Proving the ground-state spin of ions of spin 1 and 3/2 bridged by a radical ligand as the crystal field varies

The cluster has six orbitals and six electrons, with model parameters in eV:
- ion A: orbitals d₁ and d₂ at ε = −5.3; U = 4, J = 0.6
- ligand L: orbital π at ε = −0.5; U = 3
- ion B: orbitals d₁, d₂ and d₃ at ε = −8.1; U = 4, J = 0.6
Each atom has Σ εᵢnᵢ + U Σ nᵢ↑nᵢ↓, plus Kanamori's (U − 5J/2)nᵢnⱼ − 2J Sᵢ·Sⱼ + J(c†ᵢ↑c†ᵢ↓cⱼ↓cⱼ↑ + h.c.) for each pair of its orbitals. The hopping −t Σσ (c†ᵢσ cⱼσ + h.c.) has t = 0.3 for A(d₁)–L(π), B(d₁)–L(π) and A(d₁)–B(d₁).

Let H(λ) be this Hamiltonian with λ eV added to the levels of A(d₂) and B(d₂). E(S) is the finite model's lowest energy with six electrons and total spin S. Which spin is lowest at each point of 2 ≤ λ ≤ 4?

Lower bounds are rounded down, intervals where the spin is proved are rounded inwards, and those that contain a crossing outwards. Percentages come from the printed intervals.

Values on a grid prove nothing in between, but each E is a minimum of functions linear in λ, and so is concave. It therefore lies above the chord through any two lower bounds, between their points, and below the straight line ⟨H(λ)⟩ of any one trial state, whose slope is that state's occupation of the raised orbitals. The lower bounds below come from verified Cholesky factorizations (the numbers of multiplets are 175 for S = 0 and 189 for S = 1; 0.2 s in all), and the lines from the lowest state at each point, rounded upwards.

λ | E(0) ≥ | line above E(0) | E(1) ≥ | line above E(1) | other spins ≥
2 | −22.7552 | −22.9259 + 0.0855λ | −23.0051 | −25.0893 + 1.0422λ | −22.9460
2.3 | −22.7328 | −22.8833 + 0.0655λ | −22.6941 | −25.0681 + 1.0323λ | −22.6352
2.5 | −22.7207 | −22.8601 + 0.0559λ | −22.6101 | −22.7457 + 0.0543λ | −22.4294
3 | −22.6973 | −22.8149 + 0.0393λ | −22.5873 | −22.7018 + 0.0383λ | −21.9181
4 | −22.6676 | −22.7571 + 0.0224λ | −22.5584 | −22.6455 + 0.0219λ | −20.9039

The lines above E(0) from λ = 3 and 4 meet at λ ≈ 3.420, at a height of −22.6805. The nearest rival chord, under E(1), is at −22.5752 there and clears both ends too, so S = 0 on that whole interval. Between λ = 2 and 2.3, the chord under E(0) minus the line −25.0893 + 1.0422λ above E(1) goes from 0.2497 to −0.04056, which gives S = 1 from 2 up to 2.258. Between λ = 2.3 and 2, the chord under E(1) minus the line −22.8833 + 0.0655λ above E(0) goes from 0.03855 to −0.2528, which gives S = 0 from 2.3 down to 2.2604. The points were chosen one at a time, each near the middle of a long stretch that was still open. Using every interval's chords and the lines from its two ends, they decide this much:

point added | proved | share of the range left open
2 and 4 | S = 1 on (2, 2.25); S = 0 on (3.46, 4) | 61%
3 | S = 1 on (2, 2.25); S = 0 on (2.72, 4) | 24%
2.5 | S = 1 on (2, 2.25); S = 0 on (2.35, 4) | 5.0%
2.3 | S = 1 on (2, 2.2592); S = 0 on (2.2604, 4) | 0.060%

The triplet and the singlet cross somewhere in 2.2592 ≤ λ ≤ 2.2604. At λ = 2.3 their lines' slopes are 1.0323 and 0.0655, so raising λ favours the singlet.